Pairing of 6 active neutrons in the orbits above ¹³²Sn: quasi-spin bounds

Above a frozen core, the model keeps five levels (f7/2, p3/2, p1/2, h9/2, f5/2) at ε = 0, 0.9, 1.4, 1.6, 2 MeV, with room for Ω = 4, 2, 1, 5, 3 time-reversed pairs. All 6 neutrons are paired (seniority 0). With p_j pairs in level j, and S₊ = Σ S_j₊ creating a pair in any state,
H = 1.8 p₂ + 2.8 p₃ + 3.2 p₄ + 4 p₅ − G S₊S₋, G = 0.2 MeV.
Bound the lowest energy E in this sector.

Bounds are rounded outwards (lower ones down, upper ones up), and the terms that go into them to the safe side. Gaps come from the printed numbers, unless stated otherwise.

The levels are quasi-spins 2, 1, 1/2, 5/2, 3/2, with S_j₊S_j₋ = p_j(Ω_j − p_j + 1). The Fermi sea p = (3, 0, 0, 0, 0) gives E ≤ 0 − 0.2·(3·2) = −1.2. The total quasi-spin is ≤ 15/2, so its Casimir gives S₊S₋ ≤ 3·13 = 39 and E ≥ 0 − 0.2·39 = −7.8. The state φ that attains 39 fills each level to 1/5, and has energy (1/5)·34.4 − 7.8 ≤ −0.920.

Schur complement. The state φ draws 3 of 15 places without replacement, so its energy variance is (3·12/14)·[113.52/15 − (34.4/15)²] ≤ 5.9365. Orthogonal to φ the quasi-spin is ≤ 13/2, so S₊S₋ ≤ 2·12 and H ≥ 0 − 0.2·24 = −4.8. The lower root of (−0.92 − E)(−4.8 − E) = 5.9365 gives E ≥ −5.975.

Cooper pairs as bosons. Since p_j ≥ S_j₊S_j₋/Ω_j, Cauchy–Schwarz shows that each pair has at least the energy z, for any z < 0 with G Σ Ω_j/(2ε_j − z) ≤ 1. At z = −1.5504 that sum is 0.2·(4/1.5504 + 2/3.3504 + 1/4.3504 + 5/4.7504 + 3/5.5504) < 1, so E ≥ 3·(−1.5504) ≥ −4.652.

Two-level pieces. Write H as a sum of four pieces, each with one step of the spectrum and a share of G, so that E is at least the sum of their minima. With q pairs above level k, a piece is tridiagonal in q, for two quasi-spins that Perron–Frobenius makes maximal.
k | piece | quasi-spins | q | lowest ≥
1 | 1.8 q − 0.12 S₊S₋ | 2, 11/2 | 0 to 3 | −1.8608
2 | 1 q − 0.058 S₊S₋ | 3, 9/2 | 0 to 3 | −1.1722
3 | 0.4 q − 0.02 S₊S₋ | 7/2, 4 | 0 to 3 | −0.4370
4 | 0.8 q − 0.002 S₊S₋ | 6, 3/2 | 0 to 3 | −0.0605
Piece 1 has diagonal (−0.72, −0.24, 0.72, 2.16) and off-diagonal −0.12·(√66, √120, √108). Shifted by 1.8608, its pivots are 1.14, 0.788, 0.387, 0.0029 > 0.
Piece 2 has diagonal (−0.696, −0.102, 0.724, 1.782) and off-diagonal −0.058·(√108, √160, √126). Shifted by 1.1722, its pivots are 0.476, 0.307, 0.144, 0.020 > 0.
Piece 3 has diagonal (−0.3, 0, 0.38, 0.84) and off-diagonal −0.02·(√120, √168, √126). Shifted by 0.4370, its pivots are 0.137, 0.0866, 0.0413, 0.058 > 0.
Summing all four, E ≥ −3.531.

Barta. No off-diagonal element of H is positive, so E is at least the least local energy Hψ/ψ of any ψ > 0. With the amplitude Π x_j^p_j on each placement of the 3 pairs, Hψ/ψ = Σ 2ε_j p_j − G[3 + (Σ p_j/x_j)(Σ (Ω_j − p_j) x_j)]. For x = 1, 0.46, 0.36, 0.33, 0.28, the five lowest of the 29 fillings p and the highest are
(3, 0, 0, 0, 0): 0 − 0.2·(3 + 3·4.77) ≥ −3.462
(0, 0, 0, 0, 3): 12 − 0.2·(3 + (75/7)·6.93) ≥ −3.450
(0, 2, 1, 0, 0): 6.4 − 0.2·(3 + 7.1257·6.49) ≥ −3.450
(0, 2, 0, 1, 0): 6.8 − 0.2·(3 + 7.3782·6.52) ≥ −3.422
(0, 2, 0, 0, 1): 7.6 − 0.2·(3 + 7.9193·6.57) ≥ −3.406
(1, 0, 0, 0, 2): 8 − 0.2·(3 + 8.1429·6.21) ≥ −2.714
So E ≥ −3.462.

The projected BCS state (S₁₊ + 0.44 S₂₊ + 0.33 S₃₊ + 0.29 S₄₊ + 0.25 S₅₊)³|0⟩/3! has a squared norm of about 13.0, the t³ coefficient of (1 + t)⁴ (1 + 0.1936 t)² (1 + 0.1089 t) (1 + 0.0841 t)⁵ (1 + 0.0625 t)³. It has ⟨p⟩ ≈ 2.12, 0.299, 0.0876, 0.342, 0.154 and, from unrounded values, Σ 2ε_j⟨p_j⟩ ≤ 2.49482 and ⟨S₊S₋⟩ ≥ 28.02815, so E ≤ 2.49482 − 0.2·28.02815 ≤ −3.1108. Barta's least and greatest local energies Hψ/ψ for a converged ψ > 0 (29 components, 20 ms) give −3.1181 ≤ E ≤ −3.1180, with ⟨p⟩ ≈ 2.12, 0.300, 0.0847, 0.349, 0.148. That upper bound is a gain of 1.918 MeV on the sea, of which this projected state misses 0.38%.

The column G = 0.2 gives the gap from each lower bound above to −3.1180, as a share of that gain. The other two use their own gains, and retuned, unrounded bounds.
method | G = 0.05 | G = 0.2 | G = 0.8 | time
Casimir | 2271% | 244% | 32% | <1 ms
Schur | 2415% | 149% | 2.3% | <1 ms
bosons | 196% | 80% | 21% | 0.1 s
two-level pieces | 87% | 22% | 0.98% | 0.1 s
Barta | 81% | 18% | 0.48% | 30 ms